Lowest energy at 2 flux quanta per cell in a hexagonal lattice with plane group p31m

A spinless charge in the infinite plane has H = (−i∇ − A)² + V, with

V = 0.2 C₁ + 0.2 C₂ + 0.1 C₃
C₁ = cos(2x − y) + cos(x − 2y) + cos(x + y)
C₂ = sin(2x − y) − sin(x − 2y) − sin(x + y)
C₃ = cos 2x + cos 2y + cos(2x − 2y)

The coordinates are the phases bᵢ·r of the cell's reciprocal basis, so ∇² = ∂x² + ∂x∂y + ∂y², with energies in units of ħ²b₁²/2m. Reciprocal vectors G = (h, j) have integer entries, and |G|² = h² + hj + j². Lengths are in units of 1/b₁. The field B = curl A is uniform, and B times the cell's area is 2π × 2. Bound the bottom E₀ of the spectrum.

Bounds are rounded outwards (lower ones down, upper ones up) unless marked ≈, and the factors exp(−X/2) and √(1 − exp(−X)) below are rounded up. Percentages come from the printed numbers.

The cell's area is 4π²/√0.75, so B ≈ 0.275664, and without V the Landau levels are (2n + 1)B. Term by term V ≥ −(0.2×3 + 0.2×3 + 0.1×3) = −1.5, and subdividing the cell proves V ≥ v = −0.848. Hence E₀ ≥ B + v ≥ −0.5724. By the diamagnetic inequality, E₀ is also at least its value with no field, which plane waves put above −0.0464. To mix the two, let K = (−i∇ − A)² ≥ B and write H = 0.6K + (0.4K + V). The bracket is at least the bottom of −0.4∇² + V, which plane waves put above −0.1226. So E₀ ≥ 0.6B − 0.1226 ≥ 0.0427, better than either.

Let P project on the lowest Landau level. It turns a wave exp(iG·r) into exp(−X/2) times a unitary, with X = |G|²/2B. These are the waves of V and V²:

wave | G² | sum of coefficients' sizes ≤ | X | exp(−X/2) ≤
C₁ | 3 | 3 | 5.44 | 0.066
C₂ | 3 | 3 | 5.44 | 0.066
C₃ | 4 | 3 | 7.26 | 0.027
C₄ = cos x + cos y + cos(x − y) | 1 | 3 | 1.814 | 0.404
C₅ = cos(3x − 2y) + cos(3x − y) + cos(2x − 3y) + cos(2x + y) + cos(x − 3y) + cos(x + 2y) | 7 | 6 | 12.7 | 0.002
C₆ = sin(3x − 2y) + sin(3x − y) − sin(2x − 3y) − sin(2x + y) − sin(x − 3y) − sin(x + 2y) | 7 | 6 | 12.7 | 0.002
C₇ = cos 3x + cos 3y + cos(3x − 3y) | 9 | 3 | 16.3 | 0.001
C₈ = cos(4x − 2y) + cos(2x − 4y) + cos(2x + 2y) | 12 | 3 | 21.8 | 0.001
C₉ = sin(4x − 2y) − sin(2x − 4y) − sin(2x + 2y) | 12 | 3 | 21.8 | 0.001
C₁₀ = cos(4x − 3y) + cos(4x − y) + cos(3x − 4y) + cos(3x + y) + cos(x − 4y) + cos(x + 3y) | 13 | 6 | 23.6 | 0.001
C₁₁ = sin(4x − 3y) + sin(4x − y) − sin(3x − 4y) − sin(3x + y) − sin(x − 4y) − sin(x + 3y) | 13 | 6 | 23.6 | 0.001
C₁₂ = cos 4x + cos 4y + cos(4x − 4y) | 16 | 3 | 29.0 | 0.001

So ‖PVP‖ ≤ 0.6×0.066 + 0.6×0.066 + 0.3×0.027 = 0.0873. Each wave leaks out of the level with amplitude √(1 − exp(−X)), so the squared coupling to higher levels is at most (0.6×0.998 + 0.6×0.998 + 0.3×1)² ≤ 2.243. It's also at most ‖PV²P‖, and
V² = 0.135 − 0.08 C₂ + 0.01 C₃ + 0.04 C₄ + 0.02 C₅ − 0.02 C₆ + 0.08 C₇ + 0.01 C₈ + 0.04 C₉ + 0.02 C₁₀ + 0.02 C₁₁ + 0.005 C₁₂
makes that at most 0.135 + 0.24×0.066 + 0.03×0.027 + 0.12×0.404 + 0.12×0.002 + 0.12×0.002 + 0.24×0.001 + 0.03×0.001 + 0.12×0.001 + 0.12×0.001 + 0.12×0.001 + 0.015×0.001 ≤ 0.202. The two blocks of H are at least B − 0.0873 ≥ 0.18836 and 3B + v ≥ −0.02101. The 2×2 matrix with that diagonal and squared coupling 0.202 gives E₀ ≥ −0.3778, which is no improvement. From above, the level's Gaussian state damps each wave by exp(−X). Centred at (0, 2/3)π, where C₁ ≈ −1.50, C₂ ≈ −2.60 and C₃ ≈ 0, it gives E₀ ≤ 0.2722.

The unitaries for (1, 0) and (0, 1) commute up to exp(±2πi × 1/2), so they reduce to 2×2 clock and shift matrices, times phases exp(iθ₁) and exp(iθ₂). Now let P keep N levels. At each θ, Ritz's method gives an upper bound. Any E < (2N + 1)B + v is a lower one if no eigenvalue falls below it on subtracting [PV²P − (PVP)²]/[(2N + 1)B + v − E] (Schur). The best state's energy is stationary in θ, so a grid of half-spacing δ misses it by at most ½Σ|V(G)|(|h| + |j|)²δ² ≈ 4.31δ², an allowance that the lower bounds include.

N | (2N + 1)B + v | E₀ ≥ | E₀ ≤ | width/(B − E₀) | allowance for θ | time
1 | −0.02 | −0.3120 | 0.2440 | 645% | 0.0036 | 2.1 s
2 | 0.53 | −0.0343 | 0.2423 | 321% | 0.0036 | 1.9 s
4 | 1.63 | 0.1437 | 0.2251 | 94% | 0.0036 | 2.1 s
8 | 3.84 | 0.1830 | 0.1946 | 13% | 0.0036 | 2.6 s
32 | 17.07 | 0.1857 | 0.1894 | 4.3% | 0.0036 | 9.4 s

So 0.1857 ≤ E₀ ≤ 0.1894, and the lattice lowers the energy by between 0.0862 and 0.0900. The table's percentages take B − E₀ as 0.0862. At other fields:

flux quanta | B | E₀ | B − E₀
0 | 0 | [−0.0464, −0.0463] | [0.0463, 0.0464]
1 | 0.1378 | [0.066, 0.082] | [0.055, 0.072]
2 | 0.275664 | [0.1857, 0.1894] | [0.0862, 0.0900]
4 | 0.55133 | [0.3878, 0.3889] | [0.1624, 0.1636]